Boundary terms in a cluster bound for the attractive Hubbard model on the square lattice at n = 1

Spin-½ electrons move on an infinite two-dimensional lattice. The bond vectors, in the lattice basis, are (1,0), (0,1). Each site has four bonds.

  H = −Σ_bonds t T_ij + Σ_sites (U/2) q_i²,

with T_ij = Σ_σ (c†_iσ c_jσ + h.c.) and q_i = n_i − 1. Here t = 1 and U = −1. There is n = 1 electron per site, and e is the ground-state energy per site.

Take the cluster 00 01 02 10 11 12, with sites numbered 1 to 6 in that order. Sites are named by position, so 10 is the site at (1,0). Which equalities between the means of equivalent operators raise its lower bound on e most, starting from equal weights?

Bounds are rounded outwards (lower ones down, upper ones up). Gaps and percentages come from the printed numbers.

Averaging a ground state over the lattice's symmetries keeps its energy and gives equivalent terms equal means. So if a cluster operator h has the same total coefficient, for each type of term, as one cell of H, then e = ⟨h⟩, which is at least the lowest level λ of h over all sectors of particle number and Sᶻ. Particle–hole symmetry makes a chemical potential unnecessary. A cluster's means refer to the lowest state of h, or to a mixture if there are several. The cluster has the bonds 12 14 23 25 36 45 56. Equal weights give
  h = −(2/7)(T_12 + T_14 + T_23 + T_25 + T_36 + T_45 + T_56) − (1/12)(q_1² + q_2² + q_3² + q_4² + q_5² + q_6²),
and e ≥ −2.4499. The largest sector has 400 states. Some of the means that should agree are (uncertified)
  T_12 1.401, T_14 0.998, T_25 0.013.

Upper bounds come from trial states. Uncorrelated sites, filled at random so as to minimize just the on-site terms, have energy −0.5. A Hartree–Fock state with no appreciable local spins and about equal densities on all sites gives e ≤ −1.8710. Separate strips holding 7/8 of the bonds, in matrix-product states of bond dimension 50, give e ≤ −1.7109. A gap is the distance from a lower bound to −1.8710, relative to the energy −0.5 + 1.8710 = 1.3710 gained over the uncorrelated sites.

If operators F and G are equivalent in the lattice, a multiple of F − G may be added to h, and the best one forces ⟨F⟩ = ⟨G⟩. Below, operators are averaged over the permutations generated by (1 3)(4 6) and (1 4)(2 5)(3 6). We write P_ij = c†_i↑ c†_i↓ c_j↓ c_j↑ + h.c., X_ij = Σ_σ (c†_iσ c_jσ + h.c.)(n_i,−σ − ½), Y_ij = Σ_σ (c†_iσ c_jσ + h.c.)(n_i,−σ − n_j,−σ)² and R_kij = c†_k↑ c†_k↓ (c_i↓ c_j↑ + c_j↓ c_i↑) + h.c. For the five types of operator whose means disagree most, among simple ones on up to three orbitals, imposing just the most violated relation gives
  T_12 − T_25, with mean 1.388: e ≥ −2.3004;
  Y_12 − Y_25, with mean 1.044: e ≥ −2.3212;
  q_1² T_45 − q_1² T_25, with mean 0.756: e ≥ −2.3128;
  R_124 − R_215, with mean 0.376: e ≥ −2.3831;
  q_2 T_15 − q_1 T_24, with mean 0.376: e ≥ −2.3941.
Each step below makes such trials and keeps the best, reoptimizing all coefficients. An arrow is a translation, and ~ another symmetry.
step | F | G | their sites | ⟨F⟩, ⟨G⟩ before | both after | lower bound | its rise as a share of the starting gap
1 | T_12 | T_25 | 00 01 ~ 01 11 | 1.401, 0.013 | 0.919 | −2.3004 | 26%
2 | Y_14 | Y_12 | 00 10 ~ 00 01 | 0.994, 0.698 | 0.710 | −2.2853 | 2.6%
3 | q_1² | q_2² | 00 → 01 | 0.614, 0.574 | 0.586 | −2.2829 | 0.4%
4 | T_14 | T_25 | 00 10 → 01 11 | 1.010, 0.989 | 0.994 | −2.2827 | 0.03%
5 | q_2² q_5² | q_1² q_2² | 01 11 ~ 00 01 | 0.387, 0.377 | 0.376 | −2.2823 | 0.1%
6 | X_24 | X_15 | 01 10 ~ 00 11 | −0.089, −0.096 | −0.091 | −2.2821 | 0.03%
7 | P_12 | P_25 | 00 01 ~ 01 11 | 0.195, 0.187 | 0.170 | −2.2820 | 0.02%

Steps 2, 5, 6 and 7 bring in operators that h did not contain. Rounded to three decimals, the final certificate adds to h
  0.184(T_12 − T_25) + 0.059(Y_14 − Y_12) + 0.174(q_1² − q_2²) + 0.048(T_14 − T_25) + 0.097(q_2² q_5² − q_1² q_2²) + 0.051(X_24 − X_15) + 0.019(P_12 − P_25).
With 0, 1, 2, … electrons the lowest levels are about −0.50, −1.15, −1.86, −2.07, −2.282, −2.260, −2.282, −2.260, −2.282, −2.07, −1.86, −1.15, −0.50. The proved minimum gives e ≥ −2.2821. A separate certificate, not shown, has less rounded coefficients, and its own minimum over all particle numbers gives −2.2820.

Optimizing the weights of H's terms imposes 3 relations and gives −2.2867. Whole families, with S_i the spin at i and S_ij = ½ c†_i σ c_j + h.c. (σ being the Pauli matrices), add to that:
family | more relations | lower bound | share of that gap closed
+ Y_ij | 2 | −2.2824 | 1.0%
+ q_i² q_j² | 2 | −2.2825 | 1.0%
+ q_k² S_i·S_j | 4 | −2.2858 | 0.2%
+ S_i·S_j | 2 | −2.2862 | 0.1%
+ q_k² T_ij | 3 | −2.2862 | 0.1%
+ X_ij | 1 | −2.2864 | 0.1%
+ the families on up to two orbitals together | 11 | −2.2817 | 1.2%
+ the families on up to three orbitals together | 21 | −2.2813 | 1.3%
The single families' largest mismatches at the optimized weights are Y_14 0.791 against Y_12 0.729; q_1² q_4² 0.420 against q_1² q_2² 0.392; q_2² S_4·S_5 −0.060 against q_2² S_1·S_4 −0.066; S_1·S_2 −0.081 against S_1·S_4 −0.088; q_1² T_25 0.651 against q_2² T_45 0.638; X_24 −0.099 against X_15 −0.109.
The families S_k·S_ij, P_ij, R_kij, q_i q_j and q_k T_ij, with seven relations in all, gain next to nothing alone and have no row. The last row took 0.3 s from a warm start, and the seven chosen relations reach 99.6% of its gain over their starting point.

The gap 0.4103 of the best bound splits among the terms of H by the difference of their uncertified means:
term | coefficient per site | mean in the bound | in the best trial state | part of the gap
q_i² | −0.5 | 0.584 | 0.500 | 0.042
T_ij | −2 | 0.995 | 0.811 | 0.368

Result: −2.2813 ≤ e ≤ −1.8710, a gap of 30%. The lower bound comes from adding the families on up to three orbitals together, by a separate certificate that is not shown.